Glauber dynamics of the Ising antiferromagnet in a field on the honeycomb lattice

Every site of the honeycomb lattice (each site has 3 neighbours) has a spin + or −. A configuration's weight has a factor 3/5 per bond with equal spins and 5 per +. At rate 1 each site is redrawn given the rest. Bound the generator's least nonzero decay rate Δ, for all large periodic systems whose sides are multiples of 6 cells.

All bounds and ranges are rounded outwards (lower limits down, upper ones up). The percentage width comes from the printed bounds.

Dobrushin's bound. A one-site difference between two coupled copies heals at rate 1. It spreads to a neighbour no faster than its influence, the total variation by which it changes that neighbour's law. So Δ ≥ 1 − Σ influence. Throughout, outside neighbours are treated as independent, even if shared or adjacent, which only adds cases. A site's law, as one neighbour (the partner) changes, with one row for each value of its odds:
other neighbours | odds +:− without the partner | P(+) if the partner is +, − | influence
++ | 9:5 | 27/52, 3/4 | 3/13
+− | 5:1 | 3/4, 25/28 | 1/7
−− | 125:9 | 25/28, 625/652 | 75/1141
Here 1 − (3·3/13) gives Δ ≥ 4/13.

Pairs. Minus the generator is a sum H of projectors hₓ = 1 − (conditional average over site x), which commute unless adjacent, so H² ≥ H + Σ{h,h′} over bonds. Also {h,h′} ≥ −c(h + h′), with c the two sites' maximal correlation given the rest. The largest distinct values:
their odds without each other | joint weights | c²
9:5, 9:5 | [[81,75], [75,25]] | 3600²/(156·100·156·100) = 9/169
So the largest c equals the largest influence, and this gains nothing on Dobrushin.

The coefficient of h may depend on the other sites, which h leaves alone. An exact check shows {h,h′} + ah + a′h′ ≥ 0 with these a, listed by the site's odds without its partner, for partner +, −:
9:5 → 0.19, 0.32; 125:9 → 0.06, 0.19; 5:1 → 0.13, 0.26
Over its bonds, a site's a add up to 3·0.19 = 0.57 amid +++; 0.32 + 2·0.13 = 0.58 amid ++−; 0.06 + 2·0.26 = 0.58 amid +−−; 3·0.19 = 0.57 amid −−−. The largest possible sum is 0.58, so Δ ≥ 0.42.

Clusters. A semidefinite program shares the products in H² among the bonds and the connected sets of k sites, so that each set's Σb{h,h′} + Σah is ≥ 0 for every boundary. Then Δ ≥ 1 − Σa, summed over the sets that contain a site.
k | shapes | boundary cases | Δ ≥ (each a constant) | Δ ≥ (each a depends on the neighbours) | unknowns in the latter | seconds
2 | 1 | 6 | 0.307 | 0.430 | 6 | 0.02
3 | 1 | 18 | 0.365 | 0.444 | 20 | 0.04
4 | 2 | 37 | 0.426 | 0.456 | 36 | 0.2
5 | 2 | 84 | 0.439 | 0.458 | 65 | 3
Without the positive products of non-neighbours, k = 5 gives 0.441.

Upper bound. Δ ≤ ⟨H²⟩/⟨H⟩ for any test function. Take Σεₓuₓ, with u = 1, −1 on +, − and ε alternating in sign. With dₓ = hₓuₓ, the ratio is 1 + 2Σ_bonds Re(ε*ε′)⟨dd′⟩/Σ_sites |ε|²⟨d²⟩. Each average lies between its extremes over all boundary conditions of a surrounding patch:
patch | ⟨d²⟩ | ⟨dd′⟩ | Δ ≤
6 sites (0.01 s) | 0.646 to 0.893 | 0.106 to 0.185 | 0.644
10 sites (0.02 s) | 0.668 to 0.791 | 0.112 to 0.164 | 0.576
14 sites (0.02 s) | 0.702 to 0.779 | 0.118 to 0.14 | 0.546
20 sites (0.3 s) | 0.738 to 0.773 | 0.125 to 0.138 | 0.515
Per cell, the last is 1 + (−6·0.125)/(2·0.773). So 0.458 ≤ Δ ≤ 0.515, a width of 11% of the upper bound.